The best order of 5 unequal screened charges in a linear harmonic trap

5 classical particles move on the x axis: 2 of kind A (charge q = 3, trap energy 0.5x²), 2 of kind B (charge q = 4, trap energy 0.5x²) and 1 of kind C (charge q = 9, trap energy 0.5x²). A pair at distance r adds qq′ exp(−r)/r. Find the order in the ground state, and enclose its energy E₀.

Bounds, including the cost of other orders, are rounded outwards (lower ones down, upper ones up), and the closest rival's energy down and its slack up. Percentages come from the printed bounds.

Clusters first. Write each trap energy as kx²/2. The k total 5, so Lagrange's identity bounds the trap energy below by Σ_pairs kk′r²/10, and each pair can be minimized alone.
pair | number | energy | best r | minimum
AA | 1 | (1/10)r² + 9 exp(−r)/r | 2.402 | 0.9162
AB | 4 | (1/10)r² + 12 exp(−r)/r | 2.552 | 1.0177
AC | 2 | (1/10)r² + 27 exp(−r)/r | 2.998 | 1.3481
BB | 1 | (1/10)r² + 16 exp(−r)/r | 2.706 | 1.1272
BC | 2 | (1/10)r² + 36 exp(−r)/r | 3.164 | 1.4819
So E₀ ≥ 11.77. The sum of a triple's three such pair energies has the minimum (certified as below) AAB 3.862 (×2), AAC 4.591 (×1), BAB 4.093 (×2), BAC 4.837 (×4), BBC 5.355 (×1). Each pair lies in 3 triples, and dividing the total by 3 gives E₀ ≥ 15.06. The 5 clusters of 4, divided by 3, give 17.91.

In a fixed order each pair energy is convex in x′ − x, so it lies above its tangent at trial positions, a constant force qq′ e⁻ʳ(1 + r)/r². The particles then decouple. With G the net force on one from the others, minimizing kx²/2 − Gx gives E ≥ E_trial − Σ (kx − G)²/(2k) for that whole order. Take BBAAC at −3.09, −1.41, −0.02, 1.26, 3.26. For each later particle, a row gives the distance, the pair energy and the force on that particle.
B₁ | 1.68, 1.77499, 2.8315 | 3.07, 0.18145, 0.2406 | 4.35, 0.03561, 0.0438 | 6.35, 0.0099, 0.0115
B₂ | 1.39, 2.15029, 3.6973 | 2.67, 0.31125, 0.4278 | 4.67, 0.07225, 0.0877
A₃ | 1.28, 1.95495, 3.4823 | 3.28, 0.30974, 0.4042
A₄ | 2, 1.82703, 2.7405
particle | G | kx | slack
B₁ | −3.1274 | −3.09 | 0.000699
B₂ | −1.3813 | −1.41 | 0.000412
A₃ | 0.0514 | −0.02 | 0.00255
A₄ | 1.2134 | 1.26 | 0.00109
C₅ | 3.2439 | 3.26 | 0.000130
The rows' pair energies sum to 2.00195 + 2.53379 + 2.26469 + 1.82703, and the trap adds 11.87590. The minimum for BBAAC is therefore in [20.4984, 20.5034].

trial for BBAAC | lower | upper | gap/E₀
equal spacing 1.6 from −3.2, matched to the equilibrium | 2 | 22 | 98%
equilibrium rounded to 0.1 | 20.463 | 20.510 | 0.23%
equilibrium rounded to 0.01 | 20.4984 | 20.5034 | 0.024%
equilibrium rounded to 0.001 | 20.502941 | 20.503017 | 0.00037%
Measured from the final upper bound, the cluster bounds leave 43%, 27% and 13%.

The closest rival, BAABC, taken at −3, −1.43, −0.16, 1.23, 3.35, has the unbalanced forces −0.0163, −0.0157, 0.0582, −0.0302, 0.014, so it can't go below its energy less its slack, 20.5765 − 0.0026 = 20.5739. Certifying all 16 orders (up to reflection) at their equilibria, in interval arithmetic, took 0.02 s.
rank | order | spacings | E, at least
1 | BBAAC | 1.69, 1.39, 1.27, 2.00 | 20.503013
2 | BAABC | 1.57, 1.27, 1.39, 2.12 | 20.5764
3 | BABAC | 1.57, 1.38, 1.39, 2.00 | 20.689
4 | ABABC | 1.54, 1.39, 1.38, 2.12 | 21.209
5 | ABBAC | 1.53, 1.50, 1.38, 1.99 | 21.342
6 | AABBC | 1.43, 1.38, 1.50, 2.11 | 21.440
7 | BAACB | 1.56, 1.26, 1.76, 2.04 | 22.75
8 | ACABB | 1.88, 1.76, 1.38, 1.67 | 23.33
9 | ABACB | 1.52, 1.38, 1.75, 2.04 | 23.42
10 | BACAB | 1.55, 1.73, 1.73, 1.55 | 23.51
11 | ACBAB | 1.88, 1.88, 1.36, 1.55 | 23.60
12 | AABCB | 1.41, 1.36, 1.88, 2.03 | 23.72
13 | ABCAB | 1.51, 1.86, 1.73, 1.54 | 24.26
14 | AACBB | 1.40, 1.73, 1.86, 1.65 | 24.29
15 | ABBCA | 1.51, 1.48, 1.88, 1.87 | 24.29
16 | ABCBA | 1.50, 1.85, 1.85, 1.50 | 25.03
The first equilibrium's energy is at most 20.503014. So 20.503013 ≤ E₀ ≤ 20.503014, and the ground state is BBAAC. Any inequivalent order costs at least 0.073 more, about 0.36% of E₀.